The 1sσ level of BHe⁶⁺ at R = 0.4 bohr

An electron in ℝ³ has H = −½Δ − 5/r_A − 2/r_B in atomic units, with A and B fixed 0.4 apart. In ξ = (r_A+r_B)/0.4 and η = (r_B−r_A)/0.4, 1sσ has axial angular momentum m = 0, no node in ξ and no node in η. We enclose the 1sσ eigenvalue E.

Bounds are rounded outwards (lower ones down, upper ones up). Gaps and percentages come from the printed numbers, unless stated otherwise.

At R = 0 the level is the 1s state of charge 7, at −49/2. At large R, 1sσ becomes A's n = 1 parabolic state with n₁ = 0, n₂ = 0, at −25/2.

With E = −(25/2)p², 2r_Ar_B(H−E) splits into
X = −∂(ξ²−1)∂ + p²(ξ²−1) − 2.8ξ on ξ > 1 and Y = −∂(1−η²)∂ + p²(1−η²) − 1.2η on |η| < 1.
Let α be X's lowest eigenvalue, and β Y's lowest. Both grow with p, and they cancel at the p of 1sσ. So any p and λ with α ≥ λ ≥ −β prove E ≥ −(25/2)p², and the reverse inequalities prove the reverse.

For a lower bound take p = 1.19 and λ = −0.61, and put ν = 2.8/2p = 20/17 and x = 2.38(ξ−1). Expand in Laguerre functions, f = e^(−x/2) Σ cₖLₖ(x). X is the diagonal 4.76(k+1/2) − ν(ν−1) − 2.8, plus D†D with D = x d/dx + x/2 − 3/17. D†D is a sum of squares that link neighbouring k. Dropping the squares that reach k ≥ 2 can only lower X + 0.61. It leaves a diagonal tail ≥ 9.50 and this form, exact in the proof and rounded here:
−0.01761c₀² + 4.742c₁² + (0.1765c₀ + c₁)².
Gaussian elimination, here and below on the exact form, gives the pivots 0.0135 (c₀), 3.44 (c₁). Each negative one counts an eigenvalue under λ, and with no negative pivot, α ≥ −0.61.

On series Σ (2l+1)uₗPₗ(η) of Legendre polynomials, Y − 0.61 has the form Σ [(2l+1)(l²+l−1.81)uₗ² + 1.2(l+1)(uₗ−uₗ₊₁)² + 1.4161(l+1)(l+2)(uₗ−uₗ₊₂)²/(2l+3)]. Dropping the squares that reach l ≥ 4 leaves a tail ≥ 18.19 and this symmetric 4×4 band matrix:
l | diagonal | to l+1 | to l+2 | pivot
0 | 0.3341 | −1.2 | −0.9441 | 0.334
1 | 5.869 | −2.4 | −1.699 | 1.56
2 | 27.89 | −3.6 | – | 3.71
3 | 76.63 | – | – | 48.3
With no negative pivot, β ≥ 0.61 and E ≥ −(25/2)(1.19)² ≥ −17.71.

For an upper bound keep every square, but set the coefficients with k ≥ 2 or l ≥ 4 to zero, which can only raise α and β. At p = 1.18, λ = −0.62 and ν = 70/59, X + 0.62 gives
−0.04120c₀² + 4.679c₁² + (0.1864c₀ + c₁)² + (−0.8136c₁)²,
which is about −0.0065 at (c₀, c₁) = (1, 0), so α < −0.62. Y − 0.62 gives Σ [(2l+1)(l²+l−1.82)uₗ² + 1.2(l+1)(uₗ−uₗ₊₁)² + 1.3924(l+1)(l+2)(uₗ−uₗ₊₂)²/(2l+3)], which is about −0.40 at (u₀, u₁, u₂, u₃) = (16, 4, 1, 0). So β < 0.62 and E < −17.40.

Keeping N Laguerre and L Legendre terms, and tuning p, gives these bounds on E. The spreads are the distances between the two bounds on α, and on β, at the true p.
N | L | α spread | β spread | lower | upper | gap/(−E) | time
0 | 0 | – | – | −45.3 | none | – | 6 ms
2 | 2 | 0.0006 | 1 | −28.9 | −17.1 | 67% | 7 ms
2 | 4 | 0.0006 | 0.006 | −17.602 | −17.557 | 0.26% | 7 ms
2 | 6 | 0.0006 | 2×10⁻⁶ | −17.5620 | −17.5578 | 0.024% | 7 ms
3 | 6 | 3×10⁻⁵ | 2×10⁻⁶ | −17.55903 | −17.55878 | 0.0014% | 8 ms
4 | 6 | 3×10⁻⁶ | 2×10⁻⁶ | −17.558875 | −17.558837 | 0.00022% | 7 ms
5 | 8 | 4×10⁻⁷ | 2×10⁻¹⁰ | −17.5588453 | −17.5588427 | 1.5×10⁻⁵% | 8 ms
6 | 8 | 6×10⁻⁸ | 2×10⁻¹⁰ | −17.55884378 | −17.55884339 | 2.2×10⁻⁶% | 7 ms
The first row, with no squares, solves 2p + 1.4/p − 1.96/p² = 4. With long cuts but one whole group of squares omitted, the bound is −27.6 without p²(1−η²) (57% too low), −24.2 without 1.2(1−η) (38% too low) and −17.74 without D†D (1.0% too low).

Uncertified, the eigenfunctions of X and Y for 1sσ have ⟨ξ⟩ = 1.447, ⟨ξ²⟩ = 2.291, ⟨η⟩ = 0.431 and ⟨η²⟩ = 0.431. So ⟨1/r_A⟩ = 5(1.447 + 0.431)/(2.291 − 0.431) = 5.05, ⟨1/r_B⟩ = 5(1.447 − 0.431)/(2.291 − 0.431) = 2.73. Their unrounded values give ⟨−½Δ⟩ = 13.2 and, by the virial theorem, dE/dR = 11.

Changing the number of ξ nodes from 0, cuts that reach a gap of 0.01% before rounding give:
level | ξ, η nodes | p | N | L | E
1sσ | 0, 0 | 1.2 | 3 | 5 | [−17.560, −17.558]
2sσ | 1, 0 | 0.64 | 5 | 5 | [−5.1125, −5.1123]
3sσ | 2, 0 | 0.44 | 6 | 4 | [−2.4069, −2.4066]
4sσ | 3, 0 | 0.33 | 12 | 4 | [−1.3949, −1.3948]
5sσ | 4, 0 | 0.27 | 23 | 4 | [−0.90911, −0.90910]
Written as −49/(2(n−δ)²), their midpoints have the quantum defects δ ≈ −0.181, −0.189, −0.191, −0.191 and −0.191.